Eleven neutrons in the 0i13/2 shell with a schematic force: bounds on the ground state

Eleven neutrons occupy one j = 13/2 orbit, a finite basis of 14 states. In MeV,
H = −3 n₀ − 3 n₂ − 2 n₄ + 3 n₆ + 3 n₈ + 3 n₁₀ − n₁₂,
where n_J counts the pairs of angular momentum J = 0, 2, …, 12. Bound E, the lowest of the 21 levels with any total spin I.

Bounds are rounded outwards (lower ones down, upper ones up), and the certificate's collected terms down. Gaps and percentages come from the printed numbers.

⟨H⟩ depends only on the mean n_J ≥ 0, so minimizing it under any conditions that every state obeys bounds E from below. There are 11·10/2 = 55 pairs, so E ≥ 55·(−3) = −165. That minimum has n₀ = 55.

The square of the rank-k multipole operator (k = 1, …, 13) can't be negative. Recoupled into pairs, it is G_k = 11 + 2 Σ R_k(J) n_J ≥ 0, with R_k(J) = −14{13/2 13/2 J; 13/2 13/2 k} (a 6j symbol). The three holes form pairs too. In a channel of w = 2J + 1 states, reordering the operators counts h_J = n_J + w(1 − 2·11/14) ≥ 0 of them, so n₀ ≥ 4/7, n₂ ≥ 20/7, n₄ ≥ 36/7, n₆ ≥ 52/7, n₈ ≥ 68/7, n₁₀ ≥ 12 and n₁₂ ≥ 100/7. With v particles unpaired (the seniority), the quasi-spin Casimir gives n₀ = (11 − v)(5 − v)/28. The levels divide into 1 with v = 1 and 20 with v = 3, so n₀ ≤ 10/7.

Of these 21 inequalities the minimum violates 14. Each step imposes the violated one that raises the bound most. Only the closest runners-up are named, and bounds come from the unrounded minima.
1. G₁₃ ≈ 11 − 2 n₀ − 1.3 n₂ − 0.4673 n₄ − 0.0885 n₆ − 0.008 n₈ − 0.0003 n₁₀ − 3×10⁻⁶ n₁₂ is −99 there. Imposing G₁₃ ≥ 0 gives E ≥ −78.54, at n₄ ≈ 23.54 and n₁₂ ≈ 31.46. In its place, n₁₀ ≥ 12 would give −93.00, G₁ (which was −99) would give −105.05 and n₈ ≥ 68/7 would give −106.72.
2. G₄ = 11 + (7956 n₀ + 3519 n₂ − 2263 n₄ − 3006 n₆ + 1494 n₈ + 2349 n₁₀ − 3861 n₁₂)/3978 is −32.9 there. Imposing G₄ ≥ 0 gives E ≥ −3.53, at n₂ ≈ 8.46, n₁₀ ≈ 17.10 and n₁₂ ≈ 29.44. In its place, n₁₀ ≥ 12 would give −30.54, n₈ ≥ 68/7 would give −39.52 and G₃ (which was −13) would give −39.61.
3. Imposing n₆ ≥ 52/7 gives E ≥ 25.51, at n₂ ≈ 7.95, n₆ = 52/7, n₁₀ ≈ 16.68 and n₁₂ ≈ 22.94. In its place, G₃ (which was −28) would give 9.77.
4. G₃ = 11 − (48620 n₀ + 31603 n₂ + 2105 n₄ − 19994 n₆ − 16654 n₈ + 10725 n₁₀ + 17303 n₁₂)/24310 is −16.9 there. Imposing G₃ ≥ 0 gives E ≥ 33.15, at n₂ ≈ 1.06, n₄ ≈ 19.16, n₆ = 52/7, n₁₀ ≈ 19.93 and n₁₂ ≈ 7.41. In its place, n₈ ≥ 68/7 would give 31.26.
5. G₁ = 11 − (390 n₀ + 366 n₂ + 310 n₄ + 222 n₆ + 102 n₈ − 50 n₁₀ − 234 n₁₂)/195 is −15.9 there. Imposing G₁ ≥ 0 gives E ≥ 33.80, at n₂ ≈ 5.91, n₄ ≈ 5.52, n₆ = 52/7, n₈ ≈ 10.30, n₁₀ ≈ 8.80 and n₁₂ ≈ 17.04. In its place, n₈ ≥ 68/7 would give 33.77.
6. Imposing n₁₀ ≥ 12 gives E ≥ 39.13, at n₂ ≈ 4.35, n₄ ≈ 7.48, n₆ = 52/7, n₈ ≈ 8.15, n₁₀ = 12 and n₁₂ ≈ 15.59. In its place, G₅ (which was −1.5) would give 34.93.
7. Imposing n₈ ≥ 68/7 gives E ≥ 45.24, at n₂ ≈ 5.59, n₄ ≈ 5.15, n₆ = 52/7, n₈ = 68/7, n₁₀ = 12 and n₁₂ ≈ 15.12. In its place, n₀ ≥ 4/7 would give 39.15.
8. Imposing n₀ ≥ 4/7 gives E ≥ 45.56, at n₀ = 4/7, n₂ ≈ 4.69, n₄ ≈ 5.49, n₆ = 52/7, n₈ = 68/7, n₁₀ = 12 and n₁₂ ≈ 15.11. In its place, G₁₀ (which was −0.77) would give 45.35.
Now all 21 hold, and G₁₃ and G₄ are no longer tight. For a certificate, subtract the conditions with rounded multipliers, collect terms, and give all 55 pairs the lowest coefficient:
H ≥ H − 4.129 h₆ − 0.7021 G₃ − 0.5158 G₁ − 4.297 h₁₀ − 3.908 h₈ − 0.5549 h₀
≥ 107.1201 − 1.1191 n₀ − 1.1192 n₂ − 1.1193 n₄ − 1.1193 n₆ − 1.1192 n₈ − 1.1196 n₁₀ − 1.1193 n₁₂
≥ 107.1201 − 55·1.1196 ≥ 45.54. The unrounded certificate, which isn't printed, proves the stronger 45.56.
Leaving out one group at a time, the linear program falls to 31.61 without the hole pairs and to 43.57 without the odd-rank G_k, and can spare seniority or the even-rank G_k.

Trial states in this sector bound E from above. The one of seniority 1, with n_J ≈ 1.43, 2.98, 5.36, 7.74, 10.12, 12.50, 14.88, gives E ≤ 52.27. The best vector in 21 determinants (8 ms), with n_J ≈ 0.57, 3.90, 6.06, 7.47, 9.71, 12.01, 15.28, gives E ≤ 46.77. The best vector's excess of 1.23 MeV over 45.54 comes from the certificate's terms (multiplier times value in the unrounded state), led by 0.7021·0.890 for G₃ (51%), 0.5158·0.733 for G₁ (31%), 4.129·0.0408 for h₆ (14%) and 4.297·0.00634 for h₁₀ (2%).

For O of the form a†a†a† (T1) or a†a†a (T2), the three-body terms of O†O + OO† ≥ 0 cancel, which leaves 34 matrix conditions on the n_J, of size ≤ 7. Step 8 violates nine, above all T2 at rank 19/2. That one implies −121 n₀ − 110 n₂ + 18 n₄ + 69 n₆ + 40 n₈ − 2 n₁₀ − 27 n₁₂ ≥ 0, where step 8 has −17, and this cut alone gives 45.67. With all 34, a minimum (uncertified) has n_J ≈ 0.57, 4.25, 5.86, 7.43, 9.71, 12.00, 15.18.
conditions | E ≥ | gap | time
sum rules | −165.00 | 2398% | <1 ms
linear program | 45.56 | 14% | 2 ms
+ T1 | 45.56 | 14% | 20 ms
+ T2 | 46.06 | 8.0% | 50 ms
Gaps to the upper bound are shares of the 8.83 MeV of binding below 55.60, the mean energy of all states. So 46.06 ≤ E ≤ 46.77 MeV, with the lower bound from the T2 row, whose own certificate isn't printed.

For neighbouring particle numbers, the two lower bounds and the upper one are:
neutrons | levels | linear program | + T1, T2 | E ≤
9 | 102 | 9.69 | 20.07 | 23.25
10 | 55 | 27.84 | 31.45 | 32.33
11 | 21 | 45.56 | 46.06 | 46.77
12 | 7 | 62.71 | 62.71 | 62.72
The second difference E(10) + E(12) − 2E(11) is therefore between 0.62 and 2.93 MeV. So E(11) lies below the mean of its neighbours.